The saturation field of a Heisenberg magnet on an infinite decorated chain of three sites per cell

Site i has spin sᵢ and spin vector Sᵢ (ħ = 1). H is the sum of h over all shifts of the site numbers by multiples of 3. When −BΣᵢ Sᵢᶻ is added, the fully polarized state is a ground state exactly when B ≥ B*. Enclose B* for
  (a) h = 2S₁·S₃ + 4S₁·S₄ + S₁·S₅ + 2S₂·S₃ + S₂·S₄ + S₃·S₅, with all spins 1/2
  (b) h = S₁·S₃ + S₁·S₄ + S₁·S₅ + 3S₂·S₃ + S₂·S₄ + 3S₃·S₅, with all spins 1/2
  (c) h = 4S₁·S₃ + 2S₁·S₄ + S₁·S₅ + 4S₂·S₃ + 2S₂·S₄ + S₃·S₅, with all spins 1/2
  (d) h = S₁·S₃ + S₁·S₄ + S₁·S₅ + S₂·S₃ + S₂·S₄ + S₃·S₅, with spin 5/2 on sites 1 and 2; 1/2 on site 3

Bounds are rounded outwards (lower ones down, upper ones up). Percentages come from the rounded numbers as printed.

(a) Put nᵢ = sᵢ − Sᵢᶻ ≥ 0 and let J be the couplings. Counted from the polarized state, the energy is Σ Jnᵢnⱼ + Σ (B − Σⱼ Jsⱼ)nᵢ plus the transverse exchange. With |A|² = A†A, that exchange is the cross part of W/2, where
  W = (5/12)|S₁⁺ + 4S₃⁺|² + 4|S₁⁺ + S₄⁺|² + (1/6)|S₁⁺ + 4S₅⁺|² + 2|S₂⁺ + S₃⁺|² + (1/4)|4S₂⁺ + S₄⁺|² + (1/9)|S₁⁺ + 3S₃⁺ + 3S₅⁺|² + translates.
The rest of W is Σ κᵢSᵢ⁻Sᵢ⁺, and Sᵢ⁻Sᵢ⁺ = nᵢ(2sᵢ + 1 − nᵢ) ≤ 2sᵢnᵢ. Both W and Σ Jnᵢnⱼ are nonnegative and can be dropped. So no number of flips lowers the energy once B ≥ Σⱼ Jsⱼ + κᵢsᵢ at every site:
site | Σⱼ Jsⱼ | κᵢ | field
1 | 6 | 5/12 + 4 + 4 + 1/6 + 1/4 + 1/9 = 161/18 | 377/36
2 | 5/2 | 8/3 + 2 + 4 + 1 = 29/3 | 22/3
3 | 5/2 | 20/3 + 2 + 1 = 29/3 | 22/3
So B* ≤ 377/36.

One magnon, made by Σ uᵢSᵢ⁻, lowers the energy if B < Σ Jsᵢsⱼ(uᵢ − uⱼ)²/Σ sᵢuᵢ². With u = (7, 1, −1), changing sign from cell to cell,
  B* ≥ [8² + 14² + (1/2)·2²]/[(1/2)·7² + 1²] = 524/51 ≥ 10.2745.

Hence 10.2745 ≤ B* ≤ 10.4723, a gap of 1.9% of the lower bound.

(b) Now
  W = |S₁⁺ + S₄⁺|² + (6/7)|S₂⁺ + S₃⁺|² + (5/28)|3S₂⁺ + 4S₃⁺|² + (1/4)|S₂⁺ + 4S₄⁺|² + 2|S₃⁺ + S₅⁺|² + |S₁⁺ + S₃⁺ + S₅⁺|² + translates.
It is enough that B reach these fields:
site | Σⱼ Jsⱼ | κᵢ | field
1 | 5/2 | 1 + 1 + 4 + 1 = 7 | 6
2 | 4 | 6/7 + 45/28 + 1/4 + 2 + 1 = 40/7 | 48/7
3 | 7/2 | 6/7 + 20/7 + 2 + 1 = 47/7 | 48/7
So B* ≤ 48/7.

With u = (−1, 7, −6) in every cell,
  B* ≥ [(1/4)·5² + (1/2)·8² + (3/2)·13²]/[(1/2)·1² + (1/2)·7² + (1/2)·6²] = 1167/172 ≥ 6.7848.

Hence 6.7848 ≤ B* ≤ 6.8572, a gap of 1.1% of the lower bound.

(c) Now
  W = (11/9)|S₁⁺ + 2S₃⁺|² + (5/54)|2S₁⁺ + 3S₃⁺|² + 2|S₁⁺ + S₄⁺|² + (7/27)|3S₂⁺ + 2S₃⁺|² + (11/54)|4S₂⁺ + 3S₃⁺|² + |2S₂⁺ + S₄⁺|² + |S₁⁺ + S₃⁺ + S₅⁺|² + translates.
It is enough that B reach these fields:
site | Σⱼ Jsⱼ | κᵢ | field
1 | 11/2 | 11/9 + 10/27 + 2 + 2 + 1 + 1 = 205/27 | 251/27
2 | 4 | 7/3 + 88/27 + 4 + 1 = 286/27 | 251/27
3 | 9/2 | 44/9 + 5/6 + 28/27 + 11/6 + 1 = 259/27 | 251/27
So B* ≤ 251/27.

With u = (7, 3, −4), changing sign from cell to cell,
  B* ≥ [11² + (1/2)·14² + (3/4)·10² + 7² + (1/4)·1²]/[(1/2)·7² + (1/2)·3² + (1/2)·4²] = 1373/148 ≥ 9.2770.

Hence 9.2770 ≤ B* ≤ 9.2963, a gap of 0.21% of the lower bound.

(d) Now
  W = |S₁⁺ + S₄⁺|² + (1/3)|S₁⁺ + 2S₅⁺|² + (1/4)|S₂⁺ + 4S₃⁺|² + (1/20)|2S₂⁺ + S₄⁺|² + (3/10)|3S₂⁺ + S₄⁺|² + (1/3)|S₁⁺ + 3S₃⁺ + S₅⁺|² + translates.
It is enough that B reach these fields:
site | Σⱼ Jsⱼ | κᵢ | field
1 | 21/2 | 1 + 1 + 1/3 + 1/20 + 3/10 + 1/3 = 181/60 | 433/24
2 | 6 | 4/3 + 1/4 + 1/5 + 27/10 + 1/3 = 289/60 | 433/24
3 | 15/2 | 4 + 3 = 7 | 11
So B* ≤ 433/24.

With u = (5, 2, −1), changing sign from cell to cell,
  B* ≥ [(5/4)·6² + (25/4)·10² + (25/2)·7² + (5/4)·3² + (5/4)·1²]/[(5/2)·5² + (5/2)·2² + (1/2)·1²] = 1295/73 ≥ 17.7397.

Hence 17.7397 ≤ B* ≤ 18.0417, a gap of 1.7% of the lower bound.